Three lower bounds compared for a Coulomb-plus-cubic potential in three dimensions

(a) A particle in three dimensions has H = −∇² + V with V = r³/2 − 2/r (ħ²/2m = 1). E₀ is its lowest energy. Bound E₀ by a solvable potential, by a factorization and by Temple's inequality.
(b) As in (a), with V = r³/2 − 6/r.

Bounds are rounded outwards (lower ones down, upper ones up). Gaps, percentages and ratios of misses come from the rounded numbers as printed.

(a) The ground state has no node, so work among radial states. Here ∇²ψ = ψ″ + 2ψ′/r, with weight r².

The Coulomb potential V₀ = −3/r has levels eₙ = −9/(4(n + 1)²). Since
  r(V − V₀ − 7/5) = r⁴/2 − 7r/5 + 1 = (r − 1)²(r²/2 + r + 3/5) + (9/10)(r − 2/3)² ≥ 0
min–max gives E₀ ≥ −9/4 + 7/5 = −17/20.

For real W(r), integrating ‖ψ′ + Wψ‖² by parts gives H = A†A + U, with A = d/dr + W and U = V + div W − W², where div W = W′ + 2W/r (it is enough to treat ψ that vanish near r = 0). As A†A ≥ 0, E₀ ≥ inf U, and a number lies under U if the difference can be written with no negative term. With W = kr + b + a/r, U = r³/2 − k²r² − 2bkr − 2ak − b² + 3k + (−2ab + 2b − 2)/r + (a − a²)/r², and inf U is largest near a = 0.0494, b = 0.794 and k = 0.690. For W = 7r/10 + 4/5 + 1/(20r),
  div W = 21/10 + 8/(5r) + 1/(20r²) and W² = 49r²/100 + 28r/25 + 71/100 + 2/(25r) + 1/(400r²)
  U = r³/2 − 49r²/100 − 28r/25 + 139/100 − 12/(25r) + 19/(400r²)
  r²(U + 9/50) = r⁵/2 − 49r⁴/100 − 28r³/25 + 157r²/100 − 12r/25 + 19/400 = (r − 1/5)²[(1/2)r(r − 6/5)² + (91/100)(r − 38/35)² + 57/8750] + 6r/3125 + 1083/250000 ≥ 0
so E₀ ≥ −9/50 = −0.18.

Let E₁ be the next level in this sector. The isotonic potential V₀ = 121r²/64 − 15/(64r²) has levels eₙ = (11/8)(4n + 9/4). Since
  r²(V − V₀ + 161/32) = r⁵/2 − 121r⁴/64 + 161r²/32 − 2r + 15/64 = (r − 5/2)²[(841/1500)(r − 15/58)² + r³/2 + 19r²/3000] + 339r⁴/8000 ≥ 0
min–max gives E₁ ≥ 275/32 − 161/32 = 57/16 > 7/2. If E₁ ≥ ρ, then (H − E₀)(H − ρ) ≥ 0, so a state of mean energy η < ρ and variance σ² gives Temple's bounds η − σ²/(ρ − η) ≤ E₀ ≤ η.

For ψ = φ = e^(−3r/2), (H + 9/4)ψ = (r³/2 + 1/r)φ. Averaging over the normalized φ², ⟨rⁿ⁺¹⟩/⟨rⁿ⟩ = (n + 3)/3, so ⟨1/r²⟩ = 9/2, ⟨1/r⟩ = 3/2, ⟨r²⟩ = 4/3, ⟨r³⟩ = 20/9 and ⟨r⁶⟩ = 2240/81. Then
  (ψ, (H + 9/4)ψ) = ⟨r³/2 + 1/r⟩ = 10/9 + 3/2 = 47/18
  ‖(H + 9/4)ψ‖² = ⟨r⁶/4 + r² + 1/r²⟩ = 560/81 + 4/3 + 9/2 = 2065/162
so η = −9/4 + 47/18 = 13/36 and σ² = 2065/162 − (47/18)² = 1921/324. Thus E₀ ≥ 13/36 − (1921/324)/(7/2 − 13/36) = −55/36 > −1.53.

So −0.18 ≤ E₀ ≤ 0.37, a gap of 23% of the kinetic energy (2.44). Numerically (uncertified) E₀ ≈ 0.004. On the same scale the lower bounds −0.85, −0.18 and −1.53 miss it by 35%, 7.5% and 63%, and the upper by 15%. Here the factorization comes 0.854/0.184 ≈ 4.6 times closer than the solvable potential.

(b) The Coulomb potential V₀ = −151/(25r) has levels eₙ = −22801/(2500(n + 1)²). Since
  r(V − V₀ − 1/8) = r⁴/2 − r/8 + 1/25 = (r − 2/5)²(r²/2 + 2r/5 + 6/25) + 3r/1000 + 1/625 ≥ 0
min–max gives E₀ ≥ −22801/2500 + 1/8 = −44977/5000.

With W = br + a, U = r³/2 − b²r² − 2abr + 3b − a² + (2a − 6)/r, and inf U is largest near a = 3.00 and b = 0.0607. For W = r/20 + 3,
  div W = 3/20 + 6/r and W² = r²/400 + 3r/10 + 9
  U = r³/2 − r²/400 − 3r/10 − 177/20
  U + 447/50 = r³/2 − r²/400 − 3r/10 + 9/100 = (r − 9/20)²(r/2 + 7/16) + (1/100)(r − 3/8)² ≥ 0
so E₀ ≥ −447/50 = −8.94.

The Coulomb potential V₀ = −8/r has levels eₙ = −16/(n + 1)². Since
  r(V − V₀ − 7/3) = r⁴/2 − 7r/3 + 2 = (r − 1)²(r²/2 + r + 4/3) + (1/6)(r − 2)² ≥ 0
min–max gives E₁ ≥ −4 + 7/3 = −5/3.

For ψ = φ = e^(−3r), (H + 9)ψ = (r³/2)φ. Averaging over the normalized φ², ⟨rⁿ⁺¹⟩/⟨rⁿ⟩ = (n + 3)/6, so ⟨r³⟩ = 5/18 and ⟨r⁶⟩ = 35/81. Then
  (ψ, (H + 9)ψ) = ⟨r³/2⟩ = 5/36
  ‖(H + 9)ψ‖² = ⟨r⁶/4⟩ = 35/324
so η = −9 + 5/36 = −319/36 and σ² = 35/324 − (5/36)² = 115/1296. Thus E₀ ≥ −319/36 − (115/1296)/(−5/3 + 319/36) = −20684/2331 > −8.8735.

So −8.8735 ≤ E₀ ≤ −8.8611, a gap of 0.13% of the kinetic energy (9.36). Numerically (uncertified) E₀ ≈ −8.87076. On the same scale the lower bounds −8.9954, −8.9400 and −8.8735 miss it by 1.3%, 0.74% and 0.029%, and the upper by 0.10%. Here Temple's inequality comes 0.06924/0.00274 ≈ 25 times closer than the factorization.